One electron on the bare nuclei of C₂H₄FNO₂ (SMILES CC(F)[N+](=O)[O-])

The 10 nuclei of C₂H₄FNO₂ are fixed by this idealized Z-matrix, in bohr and degrees:
C1
C2 C1 2.85
F3 C2 2.55 C1 110
N4 C2 2.85 C1 110 F3 115
O5 N4 2.35 C2 118 C1 −65
O6 N4 2.35 C2 117 C1 110
H7 C1 2.05 C2 111 F3 −55
H8 C1 2.05 C2 110 F3 65
H9 C1 2.05 C2 112 F3 −175
H10 C2 2.05 C1 113 H7 −175
One nonrelativistic electron in ℝ³ has H = −½Δ − Σ Zᵢ/rᵢ in atomic units. We enclose the deepest levels of this ion, C₂H₄FNO₂⁴⁷⁺.

Bounds are rounded outwards (lower ones down, upper ones up). Percentages come from the printed numbers.

Near a nucleus Z, the other 9 attract by Φ + U₁ + U₂ + …, where the multipole Uₗ has the angular mean square (Mₗrˡ)²/(2l+1), so M₁ is the field. Its 1s level should be near e = −Z²/2 − Φ. Distances are shown rounded, but all sums use them unrounded.
F3: Φ = 6/4.43 + 6/2.55 + 7/4.28 + 8/5.05 + 8/6.18 + 1/4.90 + 1/5.01 + 1/6.21 + 1/3.72 ≈ 9.055, so e ≈ −49.555. The fields, 0.92 from C2, 0.38 from N4, 0.31 from O5, 0.31 from C1 and 5 more, combine to M₁ = 1.98; M₂ = 0.463 and M₃ = 0.140.
N4: Φ = 6/4.67 + 6/2.85 + 9/4.28 + 2×8/2.35 + 1/5.15 + 1/6.46 + 1/5.18 + 1/4.07 ≈ 13.088, so e ≈ −37.588. The fields, 1.4 from O5, 1.4 from O6, 0.74 from C2, 0.49 from F3 and 5 more, combine to M₁ = 0.285; M₂ = 0.833 and M₃ = 0.502.
O5: Φ = 6/5.57 + 6/4.46 + 9/5.05 + 7/2.35 + 8/4.16 + 1/5.13 + 1/7.45 + 1/6.25 + 1/6.15 ≈ 9.755, so e ≈ −41.755. The fields, 1.3 from N4, 0.46 from O6, 0.35 from F3, 0.30 from C2 and 5 more, combine to M₁ = 2.32; M₂ = 0.651 and M₃ = 0.236.
O6: Φ = 6/6.27 + 6/4.44 + 9/6.18 + 7/2.35 + 8/4.16 + 1/7.11 + 1/7.97 + 1/6.16 + 1/4.70 ≈ 9.304, so e ≈ −41.304. The fields, 1.3 from N4, 0.46 from O5, 0.30 from C2, 0.24 from F3 and 5 more, combine to M₁ = 2.33; M₂ = 0.688 and M₃ = 0.245.

Cutting space into disjoint balls and their exterior, with Neumann conditions, lowers every level. For a nucleus alone in a ball of radius d, the slopes of hydrogen's regular s and p solutions at Zd give floors, in units of Z²: F (d = 1.1) has its first two levels above −0.501×81 and −0.142×81; O (d = 0.7) has its first two levels above −0.503×64 and −0.181×64; N (d = 0.8) has its first two levels above −0.503×49 and −0.181×49; C (d = 0.7) has no level under −0.522×36; H (d = 0.6) has no level under −2.557. In C2's ball the others attract by at most Σ Z/(distance − 0.7) ≈ 6/2.15 + 9/1.85 + 7/2.15 + 8/3.76 + 8/3.74 + 1/3.36 + 1/3.34 + 1/3.39 + 1/1.35, which rounds up to 16.9. The exterior's potential is harmonic, so it is lowest on some ball's surface. For each ball, here are that attraction, the floors under its first two levels, and the floor under the potential on its surface.
ball | others | first | second | surface
C1 | 12.6 | −31.4 | – | −21.2
C2 | 16.9 | −35.7 | – | −25.5
F3 | 12.9 | −53.5 | −24.5 | −21.1
N4 | 18.4 | −43.1 | −27.3 | −27.2
O5 | 12.2 | −44.4 | −23.8 | −23.7
O6 | 11.7 | −43.9 | −23.3 | −23.2
H10 (the worst H) | 14.9 | −17.5 | – | −16.6
So at most 4 levels lie under ρ = −35.7, set by C2's first level, and the ground energy is at least −53.5, against −1152 for the united atom. The balls tried give no ρ a full hartree above the 1s levels of C, so those aren't enclosed.

With that count, Temple's lower bound lies about σ²/(−35.7 − e) under the energy of a trial function with variance σ². A plain 1s has σ² ≈ M₁²/Z² + 9M₂²/2Z⁴ + 45M₃²/Z⁶. The factor 1 + Σ Uₗ(1/(lZ²) + r/((l+1)Z)), over l ≤ L, cancels those multipoles and gains about 9M₁²/4Z⁴ + 15M₂²/2Z⁶ + 525M₃²/8Z⁸.
F3: σ² ≈ 1.98²/81 + 0.463²/1458 + 0.140²/11810 ≈ 0.049, and with every remainder bounded it is at most 0.049, costing 0.049/13.9 = 0.0035. Polarizing gains 0.0013 + 3.0×10⁻⁶ + 3.0×10⁻⁸, and leaves σ² ≤ 0.00022, 1.6×10⁻⁵, 1.4×10⁻⁵ for L = 1, 2, 3.
N4: σ² ≈ 0.285²/49 + 0.833²/534 + 0.502²/2614 ≈ 0.0031, and with every remainder bounded it is at most 0.0032, costing 0.0032/1.89 = 0.0017. Polarizing gains 7.6×10⁻⁵ + 4.4×10⁻⁵ + 2.9×10⁻⁶, and leaves σ² ≤ 0.0015, 0.00012, 5.7×10⁻⁶ for L = 1, 2, 3.
O5: σ² ≈ 2.32²/64 + 0.651²/910 + 0.236²/5825 ≈ 0.085, and with every remainder bounded it is at most 0.085, costing 0.085/6.06 = 0.014. Polarizing gains 0.0030 + 1.2×10⁻⁵ + 2.2×10⁻⁷, and leaves σ² ≤ 0.00077, 8.5×10⁻⁵, 7.0×10⁻⁵ for L = 1, 2, 3.
O6: σ² ≈ 2.33²/64 + 0.688²/910 + 0.245²/5825 ≈ 0.085, and with every remainder bounded it is at most 0.086, costing 0.086/5.60 = 0.015. Polarizing gains 0.0030 + 1.4×10⁻⁵ + 2.3×10⁻⁷, and leaves σ² ≤ 0.00085, 8.8×10⁻⁵, 7.1×10⁻⁵ for L = 1, 2, 3.

Lehmann's method treats the 4 functions together: if (H−λ)(H−ρ) is negative on the span of m of them, m levels lie between λ and ρ. Terms between sites are bounded by Cauchy–Schwarz. This and Ritz's upper bounds take 0.4 s of interval arithmetic. The table has each level's enclosure without polarization, its widths before rounding as L grows, and the best enclosure.
level | near | L=0 | widths at L=1, 2, 3 | best | width/Φ
1 | F3 | [−49.5585, −49.5548] | 2×10⁻⁵, 1×10⁻⁶, 8×10⁻⁷ | [−49.5562327, −49.5562317] | 1×10⁻⁵%
2 | O5 | [−41.769, −41.754] | 0.0001, 1×10⁻⁵, 1×10⁻⁵ | [−41.757826, −41.757815] | 0.0001%
3 | O6 | [−41.320, −41.304] | 0.0001, 1×10⁻⁵, 1×10⁻⁵ | [−41.30715, −41.30713] | 0.0002%
4 | N4 | [−37.5896, −37.5879] | 0.0008, 6×10⁻⁵, 3×10⁻⁶ | [−37.588073, −37.588069] | 3×10⁻⁵%

The O levels spread over at least 0.450, from O5 up to O6. To more digits O6's e is in [−41.3041409, −41.3041408], so level 3 lies between 0.00298 and 0.00301 below it. The balls' −53.5 was 8.0% too low.